A moment bootstrap for the ionic Hubbard model on the strained honeycomb lattice at n = 7/8

Spin-½ electrons move on an infinite two-dimensional lattice with sites A and B in each cell. Each cell's bonds, with the far end's cell offset in brackets, are of two types:
  α (zigzag chains): B–A(1,0), B–A(0,1), with t = 1
  β (between chains): A–B, with t = 0.7
Each site has three bonds.

  H = −Σ_bonds t T_ij + Σ_sites [U d_i + ε n_i],

with T_ij = Σ_σ (c†_iσ c_jσ + h.c.), n_i = n_i↑ + n_i↓ and d_i = n_i↑ n_i↓. Here U = 4; ε = −1 on A; ε = 1 on B. There are n = 7/8 electrons per site, or 7/4 per cell, and e is the ground-state energy per site. Which families of operators raise the lower bound on e most?

Bounds on e are rounded outwards (lower ones down, upper ones up). Gaps and percentages come from the rounded bounds.

For any operators O_a, the matrix ⟨O_a† O_b⟩ is positive semidefinite. The expectation values (moments) of a ground state averaged over the symmetries of H obey this. So the least energy of all symmetric moments that do, and that have the given density, is a lower bound, which a sum of squares certifies. Sites are named by position, so B10 is site B of cell (1,0). The equations of motion
  [c↑(A11), H] = −[c↑(B01) + c↑(B10) + c↑(A11)] + 4 n↓(A11) c↑(A11) − 0.7 c↑(B11),
  [c↑(B00), H] = −0.7 c↑(A00) + c↑(B00) + 4 n↓(B00) c↑(B00) − [c↑(A01) + c↑(A10)]
suggest which O to try.

Positive density matrices on single bonds, kept throughout, give e ≥ −1.8330. At that optimum the amplitudes g = ⟨c†_i↑ c_j↑⟩ around site A have Σg² = 3 × 0.408² ≈ 0.499, above Pauli's limit ⟨n↑⟩(1 − ⟨n↑⟩) = 0.523 × 0.477 ≈ 0.249. Operators are taken from windows: those of radius 0 to 2, counted in bonds, around the site B00 hold 1, 4 and 10 sites. Taking as O every c_i and c†_i in the largest window gives −1.4260. That optimum has Σg² = 3 × 0.269² ≈ 0.217. The site is empty, spin up, spin down or doubly occupied with probabilities 0.044, 0.4405, 0.4405 and 0.075, for which Cauchy–Schwarz allows 0.4405(√0.044 + √0.075)² ≈ 0.103, so no state has these moments. Adding b_iσ = (2n_i,−σ − 1)c_iσ gives −1.0813. With windows of radius 0, 1 and 2 this bound is −1.8330, −1.3075 and −1.0813.

Upper bounds come from trial states. Uncorrelated sites, filled at random so as to minimize just the on-site terms, have energy −0.125. A Hartree–Fock state (local spins up to 0.29, a net spin of 0.06 per site) gives e ≤ −0.7993. Separate strips holding 11/12 of the bonds, in matrix-product states of bond dimension 120, give e ≤ −0.8339. A gap is the distance from a lower bound to −0.8339, relative to the energy −0.125 + 0.8339 = 0.7089 gained over the uncorrelated sites.

Each round now tries every remaining family and keeps the best. One-site operators fill the window of radius 2, and the others that of radius 1, which has 3 bonds. Here a pair i, j is a bond; a triple i, j, k is any three connected sites; l is two bonds from i; ñ_i = n_i − 1; S is the spin. Adjoints and all spin components are included. The 3-site ρ is the density matrix of the sites B00 A01 A10, B01 B10 A11, A00 B00 A01 and B00 A01 B01. A ground state also has ⟨[H, O]⟩ = 0, which is tried for number-conserving O of low degree whose equation needs no new moments. Each entry is the rise of the rounded lower bound, in percent of the distance 0.2474 from −1.0813 to the upper bound, and 0 stands for anything under 0.05.
family | new moments at first | round 1 | round 2 | round 3 | round 4 | round 5 | round 6
{n_i, n_i², S_i, c†_i c_j} | 104 | 0 | 0 | 0 | 0 | 0 | 0
{c_i c_i, c_i c_j} | 29 | 0 | 0 | 0 | 0 | 0 | 0.1
ñ_i c_j | 55 | 0.7 | 0.2 | 0.3 | 0.2 | 0.3 | 0.5
S_i c_j | 55 | 2.5 | kept | kept | kept | kept | kept
c†_i c_j c_j | 54 | 0 | 0.6 | 0.4 | 0.2 | 0.3 | kept
S_i S_j | 4 | 0 | 0 | 0 | 0 | 0 | 0
{c†_i b_j, b†_i b_j} | 26 | 0 | 0 | 0 | 0 | 0 | 0
S_i b_j | 55 | 0.7 | 2.4 | 2.3 | kept | kept | kept
ñ_i b_j | 55 | 0.2 | 0.3 | 0.3 | 0.2 | 0.2 | 0.2
c†_i c_j c_k | 182 | 0.2 | 1.9 | 2.0 | 1.6 | kept | kept
S_i c_l | 56 | 1.6 | 4.4 | kept | kept | kept | kept
3-site ρ | 242 | 0.1 | 0.5 | 0.3 | 0.5 | 0.3 | 0.3
⟨[H, O]⟩ = 0 | 0 | 0.2 | 0.2 | 0 | 0 | 0.1 | 0.2
Once S_i c_j is in, the gain from S_i c_l grows from 1.6% to 4.4%. Once S_i c_j is in, the gain from S_i b_j grows from 0.7% to 2.4%.

In the ladder each row adds to those above it. The last columns are some uncertified means at one optimum. Sums and limits use their unrounded values.
added | moments | largest matrix | seconds for this solve alone | lower bound | gap | d_i on A | T_ij on α | T_ij on β | S_i·S_j on α | S_i·S_j on β | Σg² | its Cauchy–Schwarz limit
bonds only | 24 | 4 | <0.1 | −1.8330 | 141% | 0.199 | 1.631 | 1.631 | −0.360 | −0.360 | 0.499 | 0.227
c_i | 37 | 10 | <0.1 | −1.4260 | 84% | 0.075 | 1.075 | 1.075 | −0.494 | −0.494 | 0.217 | 0.103
b_i | 73 | 20 | <0.1 | −1.0813 | 35% | 0.172 | 1.042 | 0.729 | −0.310 | −0.283 | 0.169 | 0.193
S_i c_j | 128 | 26 | <0.1 | −1.0751 | 34% | 0.176 | 1.041 | 0.723 | −0.217 | −0.134 | 0.168 | 0.193
S_i c_l | 188 | 32 | 0.1 | −1.0642 | 32% | 0.175 | 1.037 | 0.723 | −0.212 | −0.111 | 0.167 | 0.196
S_i b_j | 247 | 38 | 0.1 | −1.0585 | 32% | 0.182 | 1.040 | 0.735 | −0.211 | −0.105 | 0.169 | 0.200
c†_i c_j c_k | 445 | 56 | 0.4 | −1.0545 | 31% | 0.182 | 1.036 | 0.741 | −0.204 | −0.105 | 0.168 | 0.201
c†_i c_j c_j | 483 | 62 | 0.5 | −1.0537 | 31% | 0.182 | 1.036 | 0.741 | −0.205 | −0.106 | 0.168 | 0.201
ñ_i c_j | 521 | 68 | 0.6 | −1.0525 | 31% | 0.183 | 1.035 | 0.742 | −0.204 | −0.105 | 0.168 | 0.201
all the others at once | 805 | 74 | 1 | −1.0504 | 31% | 0.178 | 1.030 | 0.747 | −0.205 | −0.111 | 0.167 | 0.199
A spin with three neighbours has Σ_j S_i·S_j ≥ −1.25. In the row 'c_i', site A holds a spin with probability 0.881, which allows −1.101, yet the sum is −1.483. The later rows respect this to 0.01 at that site.

From the bound −1.0525 after round 6, leaving out c_i costs 0.1298; b_i costs 0.1131; S_i c_l costs 0.0081; S_i c_j costs 0.0044; c†_i c_j c_k costs 0.0041; c†_i c_j c_j costs 0.0013; ñ_i c_j costs 0.0012; S_i b_j costs 0.0009.

The gap 0.2165 of the best bound splits among the terms of H by the difference of their uncertified means:
term | coefficient per site | mean in the bound | in the best trial state | part of the gap
d_i on A | 2 | 0.178 | 0.194 | 0.032
n_i on A | −0.5 | 1.074 | 1.103 | −0.015
d_i on B | 2 | 0.042 | 0.038 | −0.008
n_i on B | 0.5 | 0.676 | 0.647 | −0.015
T_ij on α bonds | −1 | 1.030 | 0.837 | 0.193
T_ij on β bonds | −0.35 | 0.747 | 0.661 | 0.030

Result: −1.0504 ≤ e ≤ −0.8339, a gap of 31%. The best mean-field energy found, −0.7993, is too high by 0.0346 to 0.2511.